Three-photon Rabi model with a Kerr term: can a converged truncation be trusted?

A doublet (σz = ±1, σ₊ = σ₋† = |↑⟩⟨↓|) couples to an untruncated oscillator a. In units of a's quantum,
H = a†a + σz + 0.0096a†²a² + 0.08(a³ + a†³)(σ₊ + σ₋).
Among the states that H connects to |2,↓⟩ (two quanta), the lowest level seems to settle when a few are kept. Is that plateau the sector's ground energy?

Bounds are rounded outwards (lower ones down, upper ones up). Gaps and percentages come from the printed numbers, and the percentage for the plateau is rounded up.

a³σ₊ annihilates |2,↓⟩, and a†³σ₊ and a†³σ₋ alternately generate |2,↓⟩, |5,↑⟩, |8,↓⟩, |11,↑⟩, |14,↓⟩, …. In this chain d(n) = ⟨n|H|n⟩ and β(n) = ⟨n−1|H|n⟩², counting sites from 0.
|6j+2,↓⟩: d(2j) = (6j+2) − 1 + 0.0096(6j+2)(6j+1) = 0.3456j² + 6.1728j + 1.0192, β(2j) = 0.0064(6j+2)(6j+1)(6j).
|6j+5,↑⟩: d(2j+1) = (6j+5) + 1 + 0.0096(6j+5)(6j+4) = 0.3456j² + 6.5184j + 6.192, β(2j+1) = 0.0064(6j+5)(6j+4)(6j+3).
Thus d = 1.0192, 6.192, 7.5376, 13.056, 14.7472, 20.6112, 22.648, 28.8576, … and β = 0, 0.384, 2.1504, 6.336, 13.9776, 26.112, 43.776, 68.0064, ….

Cut after sites 1, 2, 3, 4, 6 and 8, the chain gives the upper bounds 0.94600136, 0.94122691, 0.94078736, 0.94074323, 0.94073733 and 0.94073721.

Further along, a flat wave of alternating sign has about this energy:
n | (d(n) + d(n+1))/2 | β(n+1) | β(n+2) | mean d minus both √β
2 | 10.2968 | 6.336 | 13.9776 | 4.04
4 | 17.6792 | 26.112 | 43.776 | 5.95
10 | 43.9736 | 251.328 | 323.9424 | 10.1
20 | 101.6216 | 1677.312 | 1924.4544 | 16.8
40 | 268.7576 | 12201.6 | 13108.8384 | 43.8
100 | 1184.8856 | 179802.624 | 185178.4704 | 331
200 | 4094.1656 | 1410228.864 | 1431346.7904 | 1710
400 | 15096.7256 | 11170153.344 | 11253859.4304 | 8400

For any weight q > 0, a link can lower the energy by at most qψ(n)² + (β/q)ψ(n−1)², by a completed square. So H ≥ diag R, with R(n) = d(n) − q(n) − β(n+1)/q(n+1) and q(0) = 0. The weights q(2j) = 0.008(6j+2)(6j+1) and q(2j+1) = 0.008(6j+5)(6j+4) give, for n ≥ 1,
R(2j) = 0.3456j² + 6.1728j + 1.0192 − 0.008(6j+2)(6j+1) − 0.8(6j+3) = 0.0576j² + 1.2288j − 1.3968,
R(2j+1) = 0.3456j² + 6.5184j + 6.192 − 0.008(6j+5)(6j+4) − 0.8(6j+6) = 0.0576j² + 1.2864j + 1.232.
So the lowest energy is E ≥ R(0) = −1.3808.

Now keep up to 8 sites exact. Beyond site 7, R(n) ≥ R(8) = 4.44 ≥ x = 0.94072, so there the pivots of H − x, eliminated inwards by p(n) = d(n) − x − β(n+1)/p(n+1), are at least q(n). From q(8) = 5.2, rounding down:
p(7): 27.91688 − 99.84/5.2 → 8.71688
p(6): 21.70728 − 68.0064/8.71688 → 13.90558
p(5): 19.67048 − 43.776/13.90558 → 16.52239
p(4): 13.80648 − 26.112/16.52239 → 12.22607
p(3): 12.11528 − 13.9776/12.22607 → 10.97201
p(2): 6.59688 − 6.336/10.97201 → 6.01941
p(1): 5.25128 − 2.1504/6.01941 → 4.89403
p(0): 0.07848 − 0.384/4.89403 → 0.00001
All are positive, so E ≥ 0.94072. Each row below is a separate certificate, whose pivots keep more digits than the worked ones. With S = d(0) − E ≈ 0.0785:
last site kept | lower (pivots) | upper (chain cut there) | gap/S | time
1 | −0.12 (tail) | 0.95 | 14 | 6 ms
2 | −0.03 | 0.95 | 12 | 5 ms
3 | 0.9379 | 0.9408 | 0.037 | 6 ms
4 | 0.93977 | 0.94075 | 0.012 | 6 ms
6 | 0.9407326 | 0.9407374 | 6.1e-5 | 7 ms
7 | 0.94073686 | 0.94073723 | 4.7e-6 | 6 ms
(tail): set by the least R further out.

So the plateau is the lowest level, to within 0.0005% of S. The last trial state peaks on site 0, |2,↓⟩, with ⟨a†a⟩ ≈ 2.05 and ⟨σz⟩ ≈ −0.968 (uncertified). The first bound is short by 2957% of S.